An electron around a charged core in a spherical shell with a Neumann wall: local-energy bounds

In effective atomic units, H = −½∇² − 1/r acts in the 3D continuum region 1 < r < 4, with ∂ψ/∂r = 0 at r = 1 and ψ = 0 at r = 4. Bound E, the lowest level with ℓ = 1, from both sides. Levels are counted within that sector.

Bounds, including intermediate ones, are rounded outwards (lower ones down, upper ones up). Gaps and shortfalls come from the printed numbers.

Since −1/r ≥ −1, and the lowest level without it is at least 0.5947, E ≥ −0.4053.

Put r = 1 + 3x and write the radial function as f(x)/r. On 0 < x < 1,
  Hf = [−(1 + 6x + 9x²)f″ − 54x f]/(18 + 108x + 162x²).
The boundary conditions are f′(0) = 3f(0) and f(1) = 0. If f > 0 inside, E lies between the extremes of the local energy e = Hf/f (Barta). For e to stay finite, f needs f″(1) = 0.

Degree 3 allows:
  f = (1 − x)(1 + 4x − 2x²) = 1 + 3x − 6x² + 2x³,
  f′ = 3 − 12x + 6x²,
  f″ = −12 + 12x,
  (18 + 108x + 162x²)·Hf = 12 + 6x − 126x² + 216x³ − 108x⁴,
  e = (2 + 3x − 18x² + 18x³)/(3 + 30x + 93x² + 72x³ − 54x⁴).
Expand both polynomials in x^j(1 − x)^(4 − j):
j | numerator | denominator | ratio
0 | 2 | 3 | 0.667
1 | 11 | 42 | 0.262
2 | 3 | 201 | 0.015
3 | −1 | 360 | −0.003
4 | 5 | 144 | 0.035
The denominators are positive, so f has no other zero and e is a weighted mean of the ratios. Rows 3 and 0 prove −0.003 ≤ E ≤ 0.667.

Degree 6 does better:
  f = (1 − x)(3 + 12x + 9x² − 20x³ + 10x⁴ − 2x⁵) = 3 + 9x − 3x² − 29x³ + 30x⁴ − 12x⁵ + 2x⁶,
  f′ = 9 − 6x − 87x² + 120x³ − 60x⁴ + 12x⁵,
  f″ = −6 − 174x + 360x² − 240x³ + 60x⁴,
  (18 + 108x + 162x²)·Hf = 6 + 48x + 252x² − 192x³ − 294x⁴ + 180x⁵ + 108x⁶ − 108x⁷,
  e = (1 + 9x + 51x² + 19x³ − 30x⁴ + 18x⁶)/(9 + 90x + 324x² + 426x³ − 87x⁴ − 366x⁵ + 234x⁶ − 54x⁷).
Expand both polynomials in x^j(1 − x)^(7 − j):
j | numerator | denominator | ratio
0 | 1 | 9 | 0.1111
1 | 16 | 153 | 0.1046
2 | 126 | 1053 | 0.1197
3 | 444 | 3711 | 0.1196
4 | 771 | 6972 | 0.1106
5 | 690 | 6708 | 0.1029
6 | 320 | 3168 | 0.1010
7 | 68 | 576 | 0.1181
Rows 6 and 2 prove 0.1010 ≤ E ≤ 0.1197. Subdivision sharpens that to 0.1061 ≤ E ≤ 0.1181, with e least near x = 0.70.

The next level in the sector is Δ ≈ 1.21 higher. Polynomials fitted to flatten e about a numerical solution's energy, checked exactly, give:
degree | lower | upper | gap/Δ | seconds
5 | 0.100 | 0.123 | 0.019 | 0.007
7 | 0.1095 | 0.1124 | 0.0024 | 0.01
9 | 0.11064 | 0.11114 | 4.1e-4 | 0.01
11 | 0.110840 | 0.110919 | 6.5e-5 | 0.02
14 | 0.1108764 | 0.1108810 | 3.8e-6 | 0.02
17 | 0.11087856 | 0.11087882 | 2.1e-7 | 0.03

At E ≈ 0.1109 the eigenfunction's series begins 1 + 3x − 0.998x² − 10.0x³ + 13.7x⁴ − 20.6x⁵, and f/3 begins 1 + 3x − x² − 9.67x³ + 10x⁴ − 4x⁵. The printed f of degree 6 has ⟨r⟩ ≈ 2.178, against 2.180 for the eigenfunction (both uncertified). Its bounds are 0.0099 Δ apart, while its mean energy is only 4.2e-6 Δ above E (from unrounded values). The comparison bound falls short of the best upper bound by 0.43 Δ (potential's minimum).

The sector's lowest level of H + gr² is concave in g, with slope ⟨r²⟩. Local-energy bounds put it above 0.116011 at g = 0.001, above 0.105733 at g = −0.001 and below 0.110879 at g = 0. The two chords give 5.132 ≤ ⟨r²⟩ ≤ 5.146.